Intermediate Hamiltonians for a Coulomb centre inside an attractive shell in two dimensions

In the continuum in two dimensions, H = −½∇² + V(r) in atomic units, with V(r) = −1/r − e^(−(r − 3)²). Bound the lowest level E with m = 0 and with |m| = 1, by splitting off a solvable Coulomb Hamiltonian H₀ and projecting the rest on N functions. Errors, in brackets, are relative to the binding energy.

Bounds are rounded outwards (lower ones down, upper ones up), and the Sturmians' κ and Z in the safe direction. Errors come from the printed numbers.

Write H = H₀ + W with W > 0. By Cauchy–Schwarz, W ≥ Σ|i⟩(B⁻¹)ᵢⱼ⟨j| for any N functions, where Bᵢⱼ = ⟨i|1/W|j⟩. Bazley takes H₀'s lowest eigenstates, so the levels are bounded below by those of an N×N matrix, but capped at the first level of H₀ that is left out. Ritz's upper bound uses ⟨i|W|j⟩ in place of B⁻¹. Integrals and eigenvalues are enclosed in interval arithmetic, and errors are measured from the middle of a validated node count's interval. The tables give that matrix's lowest eigenvalue, the cap, and the resulting bounds.

For m = 0, −2.01095222 < E < −2.01095221, and the next level is between −0.8199 and −0.8198. The base potential −4.4/r leaves W = 3.4/r − e^(−(r − 3)²). H₀'s levels begin −38.72, −968/225 and −1.5488, and its first two reduced radial functions are √r e^(−44r/5) and (1 − 88r/15)√r e^(−44r/15). In the first, ⟨1/W⟩ ≈ 0.03342341, whose inverse 29.9191 replaces ⟨W⟩ ≈ 59.8397. For N = 2, with normalized functions, B ≈ [[0.0334234, −0.0108593], [−0.0108593, 0.239861]] and B⁻¹ ≈ [[30.3658, 1.37476], [1.37476, 4.23132]].
N | matrix's lowest | cap | lower | Ritz | lower, next level
1 | −8.801 | −968/225 | −8.81 (338%) | 21.2 (1150%) | −4.31 (426%)
2 | −8.576 | −1.5488 | −8.58 (327%) | −1.04 (48%) | −1.549 (89%)
3 | −8.552 | −968/1225 | −8.56 (326%) | −1.11 (45%) | −1.089 (33%)
4 | −8.528 | −968/2025 | −8.53 (324%) | −1.12 (44%) | −1.049 (28%)
6 | −8.514 | −968/4225 | −8.52 (324%) | −1.12 (44%) | −1.008 (23%)

Bound Coulomb states are not complete, but the Sturmians Sₙ, which are √r e^(−κr) times Laguerre polynomials orthonormal in the weight 1/r, are. With a base −Z/r, they make H₀ + ½κ² diagonal, with entries κ(n + 0.5) − Z for n = 0, 1, …. Projecting W on Sₙ/r then proves E ≥ −½κ² if that diagonal plus B⁻¹ is positive, and no omitted entry is negative. Any Z ≥ 4.1 keeps W positive, and Z is taken about as large as the omitted entries allow. The Ritz column uses its own κ, at which −½κ² is its result. For N = 1, κ = 2.94 and Z = 4.4 give the entries −2.93 and 0.01, and B⁻¹ ≈ 3.39958 lifts the first to 0.47. For N = 2, κ = 2.00577 and Z = 5.01 give the entries −4.007115, −2.001345 and 0.004425. Then B ≈ [[0.24955225, −0.00094642899], [−0.00094642899, 0.25576032]], and the sum [[0.0001181, 0.01483], [0.01483, 1.909]] has determinant 5.5×10⁻⁶.
N | κ | Z | lower | Sturmian Ritz | time
1 | 2.94 | 4.4 | −4.33 (115%) | −2.0096 (0.067%) | 60 ms
2 | 2.00577 | 5.01 | −2.01156 (0.030%) | −2.0099 (0.052%) | 0.2 s
3 | 2.0055 | 7 | −2.011016 (0.0032%) | −2.01049 (0.023%) | 0.3 s
4 | 2.005481 | 9 | −2.010978 (0.0013%) | −2.010888 (0.0032%) | 0.4 s
6 | 2.0054702 | 13 | −2.0109554 (0.00016%) | −2.010940 (0.00061%) | 0.7 s
From below, one Sturmian beats the best result with six bound states.

For |m| = 1, −0.78433 < E < −0.78432, and the next level is between −0.1256 and −0.1255. With the base −4.4/r, H₀'s levels begin −968/225, −1.5488 and −968/1225, and its first two reduced radial functions are r^(3/2) e^(−44r/15) and (1 − 88r/75)r^(3/2) e^(−44r/25). In the first, ⟨1/W⟩ ≈ 0.20417056, whose inverse 4.89787 replaces ⟨W⟩ ≈ 6.63431. For N = 2, with normalized functions, B ≈ [[0.2041706, −0.1126425], [−0.1126425, 1.723857]] and B⁻¹ ≈ [[5.08104, 0.332012], [0.332012, 0.601789]].
N | matrix's lowest | cap | lower | Ritz | lower, next level
1 | 0.596 | −1.5488 | −1.549 (97%) | 2.34 (398%) | −1.55 (1130%)
2 | −1.0087 | −968/1225 | −1.009 (29%) | −0.500 (36%) | −0.791 (530%)
3 | −0.9635 | −968/2025 | −0.964 (23%) | −0.695 (11%) | −0.479 (282%)
4 | −0.9327 | −0.32 | −0.933 (19%) | −0.730 (6.9%) | −0.320 (155%)
6 | −0.9066 | −968/5625 | −0.907 (16%) | −0.750 (4.4%) | −0.176 (40%)
The cap sets the lower bound on E at N = 1.

The deeper base −8.8/r, tuned for N = 6, has the levels −3872/225, −6.1952 and −3872/1225. In its lowest state, ⟨1/W⟩ ≈ 0.0437148, whose inverse 22.8755 replaces ⟨W⟩ ≈ 30.5053. For N = 2, with normalized functions, B ≈ [[0.04371482, −0.01615733], [−0.01615733, 0.1333277]] and B⁻¹ ≈ [[23.9482, 2.90216], [2.90216, 7.85202]].
N | matrix's lowest | cap | lower | Ritz | lower, next level
1 | 5.667 | −6.1952 | −6.20 (690%) | 13.3 (1800%) | −6.20 (4840%)
2 | 0.341 | −3872/1225 | −3.17 (304%) | 0.65 (183%) | −3.17 (2420%)
3 | −0.6003 | −3872/2025 | −1.92 (145%) | −0.405 (48%) | −1.92 (1430%)
4 | −0.78727 | −1.28 | −1.280 (63%) | −0.769 (2.0%) | −1.28 (920%)
6 | −0.79002 | −3872/5625 | −0.7901 (0.74%) | −0.7778 (0.83%) | −0.689 (449%)
The cap sets the lower bound on E at N = 1, 2, 3 and 4.

With Sturmians, the entries are κ(n + 1.5) − Z. For N = 1, κ = 1.76 and Z = 4.4 give the entries −1.76 and 0, and B⁻¹ ≈ 3.22792 lifts the first to 1.5. For N = 2, κ = 1.327 and Z = 4.64 give the entries −2.6495, −1.3225 and 0.0045. Then B ≈ [[0.319571, −0.106390], [−0.106390, 0.559773]], and the sum [[0.691065, 0.634905], [0.634905, 0.584608]] has determinant 0.00090.
N | κ | Z | lower | Sturmian Ritz | time
1 | 1.76 | 4.4 | −1.549 (97%) | −0.500 (36%) | 90 ms
2 | 1.327 | 4.64 | −0.881 (12%) | −0.692 (12%) | 0.2 s
3 | 1.283 | 5.7 | −0.824 (5.1%) | −0.720 (8.2%) | 0.3 s
4 | 1.267 | 6.9 | −0.803 (2.4%) | −0.756 (3.6%) | 0.6 s
6 | 1.2563 | 9.4 | −0.7892 (0.62%) | −0.7745 (1.3%) | 1.2 s
From below, six Sturmians beat the best result with six bound states.